Exactly solvable pieces for the spin-1/2 Heisenberg model on the J₁–J₂ triangular lattice, J = (1, 2/3)

Spins 1/2 sit on the infinite J₁–J₂ triangular lattice. Its 2D cell has one site (A), and A(1,0) is A shifted by (1,0) cells. Each cell's six bonds form two symmetry classes:
class 1, J₁ = 1: A–A(1,0), A–A(0,1), A–A(1,−1) (first neighbours, making a connected net)
class 2, J₂ = 2/3: A–A(1,1), A–A(2,−1), A–A(1,−2) (second neighbours, making separate nets)
H = Σ J Sᵢ·Sⱼ counts each bond once, with ħ = 1. Bound the ground-state energy per site, e.

Decimal bounds are rounded outwards (lower ones down, upper ones up). Gaps and percentages come from the printed numbers.

Let cₖ be the mean of ⟨S·S⟩ over class k. The classes have 3 and 3 bonds per site, so e = 3c₁ + 2c₂. An operator inequality on a small piece, averaged over its symmetry copies, constrains c₁ and c₂ in any state. Minimizing e under such constraints gives a lower bound. A piece's sites are numbered as listed, and a sum of spins shares its letter with its quantum number.

Single bonds allow −3/4 ≤ c₁, c₂ ≤ 1/4, so e ≥ −15/4, with the optimum c = (−3/4, −3/4).

Stars.
(a) On the six-arm star {A, A(1,0), A(−1,0), A(0,1), A(0,−1), A(1,−1), A(−1,1)}, K = S₂+…+S₇ and T = S₁+K give S₁·K = (1/2)T(T+1) − (1/2)K(K+1) − 3/8, with minimum −2 at (K, T) = (3, 5/2) (next −3/2 at (2, 3/2), then −1 at (1, 1/2)). Its six bonds of class 1 give 6c₁ ≥ −2, which the last optimum's −9/2 violates.
(b) On the twelve-arm star {A, A(1,0), A(−1,0), A(0,1), A(0,−1), A(1,1), A(1,−1), A(−1,1), A(−1,−1), A(2,−1), A(−2,1), A(1,−2), A(−1,2)}, K = S₂+…+S₁₃ and T = S₁+K give S₁·K = (1/2)T(T+1) − (1/2)K(K+1) − 3/8, with minimum −7/2 at (K, T) = (6, 11/2) (next −3 at (5, 9/2), then −5/2 at (4, 7/2)). Its six class-1 and six class-2 bonds give 6c₁ + 6c₂ ≥ −7/2, which the last optimum's −9 violates.
By (a) and (b), e = (1/6)(6c₁) + (1/3)(6c₁ + 6c₂) ≥ −1/3 − 7/6 = −3/2, now at c = (−1/3, −1/4).

Simplices.
(c) On the triangle {A, A(1,1), A(−1,2)}, T = S₁+S₂+S₃ gives S₁·S₂ + S₁·S₃ + S₂·S₃ = (1/2)T(T+1) − 9/8, with minimum −3/4 at T = 1/2 (next 3/4 at 3/2). Its three bonds of class 2 give 3c₂ ≥ −3/4, which the last optimum's −3/4 just meets.
(d) The triangle {A, A(1,0), A(0,−1)} has the levels of (c). Its bonds 1–2, 1–3 (class 1) and 2–3 (class 2) give 2c₁ + c₂ ≥ −3/4, which the last optimum's −11/12 violates.
By (c) and (d), e = (1/6)(3c₂) + (3/2)(2c₁ + c₂) ≥ −1/8 − 9/8 = −5/4, now at c = (−1/4, −1/4).

Complete multipartite pieces.
(e) On the complete multipartite graph of 1 + 2 + 2 + 2 sites {A, A(1,0), A(−1,0), A(0,1), A(0,−1), A(1,−1), A(−1,1)}, K = S₂+S₃, L = S₄+S₅, M = S₆+S₇ and T = S₁+K+L+M give S₁·K + S₁·L + S₁·M + K·L + K·M + L·M = (1/2)T(T+1) − (1/2)M(M+1) − (1/2)L(L+1) − (1/2)K(K+1) − 3/8, with minimum −3 at (K, L, M, T) = (1, 1, 1, 1/2) (next −2 at (0, 1, 1, 1/2)), up to swapping like groups of sites. Its twelve class-1 and six class-2 bonds give 12c₁ + 6c₂ ≥ −3, which the last optimum's −9/2 violates.
By (c) and (e), e = (1/6)(3c₂) + (1/4)(12c₁ + 6c₂) ≥ −1/8 − 3/4 = −7/8, now at c = (−1/8, −1/4).

Pieces with weighted inner bonds.
(f) On the three-triangle windmill {A, A(1,1), A(2,−1), A(−1,−1), A(1,−2), A(−2,1), A(−1,2)}, K = S₂+S₃, L = S₄+S₅, M = S₆+S₇, N = K+L+M and T = S₁+N give 2S₁·N + S₆·S₇ + S₄·S₅ + S₂·S₃ = T(T+1) − N(N+1) + (1/2)M(M+1) + (1/2)L(L+1) + (1/2)K(K+1) − 3, with minimum −13/4 at (K, L, M, N, T) = (0, 0, 1, 1, 1/2), (0, 1, 1, 2, 3/2) and (1, 1, 1, 3, 5/2) (next −9/4), up to swapping like groups of sites. Its nine bonds of class 2, counted with their weights, give 15c₂ ≥ −13/4, which the last optimum's −15/4 violates.
By (e) and (f), e = (1/4)(12c₁ + 6c₂) + (1/30)(15c₂) ≥ −3/4 − 13/120 = −103/120, now at c = (−17/120, −13/60).

Trial states give upper bounds.
Put A up, reversing with each step along the first axis. Then 2 of 3 and 2 of 3 bonds are antiparallel, so c = (−1/12, −1/12) and e ≤ −5/12 < −0.4166.
On each antiparallel bond, with i up and j down, now apply exp(−2iθ SˣᵢSʸⱼ), and write s = sin θ, u = cos θ. These gates commute, and a partner of spin S shortens a site's mean spin by u^(2S). Summing 2S over a site's partners gives m = 8. With g = uᵐ⁻¹, a gated bond's ⟨S·S⟩ is multiplied by gᵢgⱼ + s(gᵢ + gⱼ), and any other's by u^(2S) for each partner that its ends don't share:
  c₁ = (1/12)u⁴ − (1/6)u¹⁴ − (1/3)su⁷
  c₂ = (1/12)u⁸ − (1/6)u¹⁴ − (1/3)su⁷
At s = 0.16, c ≈ (−0.10858, −0.11258) and e ≤ −0.5509.
Or isolate the tetrahedron {A, A(1,0), A(0,1), A(1,−1)}, repeated by (2,−2) and (1,1). Rotation-averaged ground states make all other bonds vanish. On {A, A(1,0), A(0,1), A(1,−1)}, K = S₃+S₄ and T = S₁+S₂+K give S₁·S₂ + S₁·K + S₂·K + (2/3)S₃·S₄ = (1/2)T(T+1) − (1/6)K(K+1) − 5/4, with minimum −19/12 at (K, T) = (1, 0). So e ≤ (−19/12)/4 = −19/48 < −0.3958.

Each row keeps the pieces above it, except in the last column. Gaps run from the exact fractions above to the −0.5509 of the gated state, relative to its magnitude.
pieces added | inequalities kept for these pieces (the strongest for each left side) | e ≥ | gap | e ≥ from these and single bonds
single bonds | 4 | −3.7500 | 581% | −3.7500
stars | 7 | −1.5000 | 172% | −1.5000
simplices | 5 | −1.2500 | 127% | −1.2500
complete multipartite pieces | 10 | −0.8750 | 59% | −1.0000
pieces with weighted inner bonds | 158 | −0.8584 | 56% | −0.8992
The last column also rests on:
  4c₁ + 4c₂ ≥ −2, from equal weights on the square pyramid {A(0,1), A, A(2,0), A(1,1), A(1,−1)}
  38c₁ + 12c₂ ≥ −17/2, from weights 6 (1–2), 3 (1–3, 1–4, 1–5, 1–6, 1–7, 1–8, 2–3, 2–4, 2–5, 2–6, 2–7, 2–8) and 2 (3–4, 3–5, 6–7, 6–8) on the 8-site piece {A, A(1,0), A(0,1), A(1,1), A(−1,1), A(1,−1), A(0,−1), A(2,−1)}
  for complete multipartite pieces, e = (1/4)(4c₁ + 4c₂) + (1/6)(12c₁ + 6c₂) ≥ −1/2 − 1/2 = −1
  for pieces with weighted inner bonds, e = (4/57)(15c₂) + (3/38)(38c₁ + 12c₂) ≥ −13/57 − 51/76 = −205/228
Of the inequalities kept in all rows together, 172 aren't printed above, as no bound in the table needs them.

So −0.8584 ≤ e ≤ −0.5509. The gated state leaves slack 1.0216 in (e) and 1.5613 in (f). Multiplied by 1/4 and 1/30, that is 83% and 17% of the gap of 0.3075. With e ≤ −0.5509, single bonds and the lettered inequalities force −0.334 ≤ c₁ ≤ −0.039; −0.217 ≤ c₂ ≤ 0.225.